The anatomy of a DQG certificate for 1,4-diazabutadiene (HNCHCHNH) with its N1–C1–C2–N2 dihedral at 150°, (4e, 4o)

The model geometry is planar C2h, with these bond lengths in Å: C1–N1, C2–N2 1.26; C1–C2 1.48; N1–H1, N2–H4 1.02; C1–H2, C2–H3 1.09. Angles: N1–C1–C2 127°, H2–C1–C2 116°, H1–N1–C1 115°. Dihedrals: N1–C1–C2–N2 180°, H1–N1–C1–C2 0°. From there the two halves turn rigidly about C1–C2, until the dihedral N1–C1–C2–N2 is 150°. H is the Coulomb Hamiltonian of 4 electrons in the 4 natural orbitals of a ¹A CASSCF/6-31G solution, with 13 inner orbitals (7 a, 6 b) kept full. This finite model is defined by its integrals in double precision, and its lower bounds say nothing about the continuum.

Orbitals (C2 labels; main atomic weights):
1 (a): π(C–N, C–C); C 2p 57%, N 2p 43%
2 (b): π(C–N); N 2p 65%, C 2p 35%
3 (a): π*(C–N); N 2p 57%, C 2p 42%
4 (b): π*(C–N, C–C); C 2p 63%, N 2p 36%

The determinant Φ with occupations |2200⟩ lies at −186.8152 hartree. E is H's lowest singlet eigenvalue, in millihartree (mEh) from there, and −E will be called the correlation energy. Which spin and symmetry blocks of the D, Q and G conditions carry the lower bound, and which squares hold its slack?

Energy bounds are rounded outwards (lower ones down, upper ones up). The gaps and percentages that follow come from the printed numbers, except the channels' shares in Φ and Ψ, which are rounded to add up to 100%.

⟨H⟩ is linear in the one- and two-electron density matrices (the moments), so its minimum under conditions that every state obeys is a lower bound, here certified in interval arithmetic. The minimizing moments are called the optimum. With annihilators a, occupations n = a†a and their total N, ⟨B†B⟩ ≥ 0 for any linear combination B of monomials aa (D), a†a† (Q) or a†a (G). For aaa (T1) or a†aa (T2), the three-electron terms cancel in ⟨B†B + BB†⟩ ≥ 0. T2′ is ⟨B†B + CC†⟩ ≥ 0, where C is of type a†aa and B adds single annihilators to it. The moments are spin-invariant, and obey the sum rules ⟨X(N − 4)⟩ = ⟨XS_z⟩ = 0 for X = 1 or a†a. So the 4 electrons form 3 singlet and 3 triplet pairs, as do the 4 holes. The singlet operators are P(p,q) = (a_p↑a_q↓ + a_q↑a_p↓)/√2, P(p,p) = a_p↑a_p↓ and C(p,q) = (a†_p↑a_q↑ + a†_p↓a_q↓)/√2, and the triplets are represented by R(p,q) = a_p↑a_q↑ and M(p,q) = a†_p↑a_q↓. Each condition thus splits into a singlet and a triplet channel, which are matrices with a row for each operator.

Full CI (12 ¹A functions) gives a state Ψ with the leading weights |2200⟩ 0.904, |1111⟩ 0.042, |2020⟩ 0.028, |0220⟩ 0.010, |2002⟩ 0.0067, |0202⟩ 0.0063 and occupations 1.920, 1.884, 0.123, 0.073. Ψ proves E ≤ −72.5454 and is numerically exact, so a lower bound's gap to that is its own slack. DQG gives E ≥ −73.135 in 0.02 s, a gap of 0.5896 mEh, or 0.81% of the correlation energy.

The multipliers found write H − L = Σ w B†B, with L the bound and w ≥ 0 in mEh, up to the sum rules and the spin average. So in Φ the squares add up to −L = 73.135 mEh. These are the largest, with the leading terms of each normalized B (all such details are uncertified).
block | terms of B that annihilate Φ | its other terms | w | ⟨B†B⟩ in Φ | product
G triplet B | 0.67 M(1,4) + 0.59 M(2,3) + 0.30 M(1,2) + … | −0.18 M(3,2) − 0.13 M(4,1) | 504 | 0.051 | 25.7
G triplet A | 0.69 M(1,3) + 0.68 M(2,4) + … | −0.14 M(3,1) − 0.13 M(4,2) | 490 | 0.034 | 16.7
G singlet A | 0.69 C(2,4) + 0.68 C(1,3) + … | 0.17 C(3,1) + 0.16 C(4,2) + 0.04 C(2,2) − 0.03 C(1,1) | 240 | 0.054 | 13.0
G singlet B | 0.57 C(3,4) + 0.50 C(1,2) + 0.38 C(2,3) + … | 0.08 C(3,2) + 0.04 C(4,1) | 716 | 0.0069 | 4.94
That is 83% of the sum.

In Ψ they add up to the gap, and the bound would be exact if every B annihilated Ψ. These are the largest there.
block | terms of B that annihilate Φ | its other terms | w | ⟨B†B⟩ in Ψ | product
G triplet B | 0.67 M(1,4) + 0.59 M(2,3) + 0.30 M(1,2) + … | −0.18 M(3,2) − 0.13 M(4,1) | 504 | 0.00026 | 0.131
G singlet B | 0.57 C(3,4) + 0.50 C(1,2) + 0.38 C(2,3) + … | 0.08 C(3,2) + 0.04 C(4,1) | 716 | 0.00012 | 0.0859
G singlet B | 0.87 C(1,4) + 0.36 C(2,3) − 0.18 C(1,2) + … | 0.12 C(3,2) + 0.11 C(4,1) | 129 | 0.00047 | 0.0606
G triplet A | 0.69 M(1,3) + 0.68 M(2,4) + … | −0.14 M(3,1) − 0.13 M(4,2) | 490 | 0.00012 | 0.0588
That is 57% of the sum.

Each channel's share of those two sums, over all its squares before rounding, and the bound without it:
channel | rows | in Φ | in Ψ | E ≥ without it | factor on the gap
D singlet | 10 | 4% | 13% | −73.752 | ×2.05
D triplet | 6 | < 1% | 1% | −73.135 | ×1.00
Q singlet | 10 | 9% | 13% | −73.358 | ×1.38
Q triplet | 6 | < 1% | 1% | −73.135 | ×1.00
G singlet | 16 | 29% | 40% | −84.69 | ×20.6
G triplet | 16 | 58% | 32% | −74.85 | ×3.91

Without the G singlet, the optimum violates G, for example on orbitals 1 [π(C–N, C–C)], 2 [π(C–N)], 3 [π*(C–N)] and 4 [π*(C–N, C–C)]. Take B₁ = a†₄↑a₂↑, B₂ = a†₄↓a₂↓ and B₃ = a†₁↑a₃↑.
rounded mean of | Ψ | optimum
B₁†B₁ = n₂↑(1−n₄↑) = n₂↑ − n₂↑n₄↑ | 0.927 | 0.939
B₂†B₂ = n₂↓(1−n₄↓) = n₂↓ − n₂↓n₄↓ | 0.927 | 0.939
B₃†B₃ = (1−n₁↑)n₃↑ = n₃↑ − n₁↑n₃↑ | 0.025 | 0.047
B₁†B₂ = a†₂↑a₄↑a†₄↓a₂↓ = −a†₂↑a†₄↓a₄↑a₂↓ | 0.003 | 0.001
B₁†B₃ = a†₂↑a₄↑a†₁↑a₃↑ = a†₁↑a†₂↑a₄↑a₃↑ | −0.015 | −0.211
B₂†B₃ = a†₂↓a₄↓a†₁↑a₃↑ = a†₁↑a†₂↓a₄↓a₃↑ | −0.109 | −0.212
For B = B₁ + B₂ + 4B₃, the last column gives ⟨B†B⟩ = 0.939 + 0.939 + 16×0.047 + 2×0.001 − 8×0.211 − 8×0.212 = −0.752, against 1.268 in Ψ.

Without the G triplet, the optimum violates G, for example on orbitals 1 [π(C–N, C–C)], 2 [π(C–N)], 3 [π*(C–N)] and 4 [π*(C–N, C–C)]. Take B₁ = a†₄↑a₁↓, B₂ = a†₃↑a₂↓ and B₃ = a†₁↑a₄↓.
rounded mean of | Ψ | optimum
B₁†B₁ = n₁↓(1−n₄↑) = n₁↓ − n₁↓n₄↑ | 0.944 | 0.955
B₂†B₂ = n₂↓(1−n₃↑) = n₂↓ − n₂↓n₃↑ | 0.923 | 0.932
B₃†B₃ = (1−n₁↑)n₄↓ = n₄↓ − n₁↑n₄↓ | 0.020 | 0.033
B₁†B₂ = a†₁↓a₄↑a†₃↑a₂↓ = −a†₁↓a†₃↑a₄↑a₂↓ | 0.027 | 0.026
B₁†B₃ = a†₁↓a₄↑a†₁↑a₄↓ = −a†₁↑a†₁↓a₄↓a₄↑ | 0.083 | 0.142
B₂†B₃ = a†₂↓a₃↑a†₁↑a₄↓ = −a†₁↑a†₂↓a₄↓a₃↑ | 0.109 | 0.127
For B = B₁ + B₂ − 7B₃, the last column gives ⟨B†B⟩ = 0.955 + 0.932 + 49×0.033 + 2×0.026 − 14×0.142 − 14×0.127 = −0.210, against 0.213 in Ψ.

Without the D singlet, the optimum violates D, for example on orbitals 1 [π(C–N, C–C)], 2 [π(C–N)] and 4 [π*(C–N, C–C)]. Take B₁ = a₁↓a₁↑, B₂ = a₂↓a₂↑ and B₃ = a₄↓a₄↑.
rounded mean of | Ψ | optimum
B₁†B₁ = n₁↑n₁↓ | 0.939 | 0.946
B₂†B₂ = n₂↑n₂↓ | 0.921 | 0.928
B₃†B₃ = n₄↑n₄↓ | 0.015 | 0.012
B₁†B₂ = a†₁↑a†₁↓a₂↓a₂↑ | 0.024 | 0.028
B₁†B₃ = a†₁↑a†₁↓a₄↓a₄↑ | −0.083 | −0.110
B₂†B₃ = a†₂↑a†₂↓a₄↓a₄↑ | −0.082 | −0.084
For B = B₁ + B₂ + 8B₃, the last column gives ⟨B†B⟩ = 0.946 + 0.928 + 64×0.012 + 2×0.028 − 16×0.110 − 16×0.084 = −0.406, against 0.228 in Ψ.

Without the Q singlet, the optimum violates Q, for example on orbitals 2 [π(C–N)], 3 [π*(C–N)] and 4 [π*(C–N, C–C)]. Take B₁ = a†₄↑a†₄↓, B₂ = a†₃↑a†₃↓ and B₃ = a†₂↑a†₂↓.
rounded mean of | Ψ | optimum
B₁†B₁ = (1−n₄↑)(1−n₄↓) = 1 − n₄↑ − n₄↓ + n₄↑n₄↓ | 0.943 | 0.948
B₂†B₂ = (1−n₃↑)(1−n₃↓) = 1 − n₃↑ − n₃↓ + n₃↑n₃↓ | 0.917 | 0.924
B₃†B₃ = (1−n₂↑)(1−n₂↓) = 1 − n₂↑ − n₂↓ + n₂↑n₂↓ | 0.037 | 0.034
B₁†B₂ = a₄↓a₄↑a†₃↑a†₃↓ = a†₃↑a†₃↓a₄↓a₄↑ | 0.022 | 0.027
B₁†B₃ = a₄↓a₄↑a†₂↑a†₂↓ = a†₂↑a†₂↓a₄↓a₄↑ | −0.082 | −0.091
B₂†B₃ = a₃↓a₃↑a†₂↑a†₂↓ = a†₂↑a†₂↓a₃↓a₃↑ | −0.162 | −0.177
For B = B₁ + 2B₂ + 9B₃, the last column gives ⟨B†B⟩ = 0.948 + 4×0.924 + 81×0.034 + 4×0.027 − 18×0.091 − 36×0.177 = −0.504, against 0.388 in Ψ.

Dropping a single symmetry block of G gives these lower bounds, and factors on the gap.
symmetry | rows | singlet | triplet
A | 8 | −84.38 (×20.1) | −74.191 (×2.79)
B | 8 | −74.87 (×3.94) | −74.85 (×3.91)

Adding three-index channels to DQG, one at a time:
added | rows | E ≥ | gap closed | seconds
T1 doublet | 20 | −72.5493 | 99.3% | 0.03
T1 quartet | 4 | −73.135 | 0% | 0.02
T2′ doublet | 68 | −72.5455 | 99.98% | 0.04
T2′ quartet | 24 | −72.5493 | 99.3% | 0.03
all four | 116 | −72.5455 | 99.98% | 0.06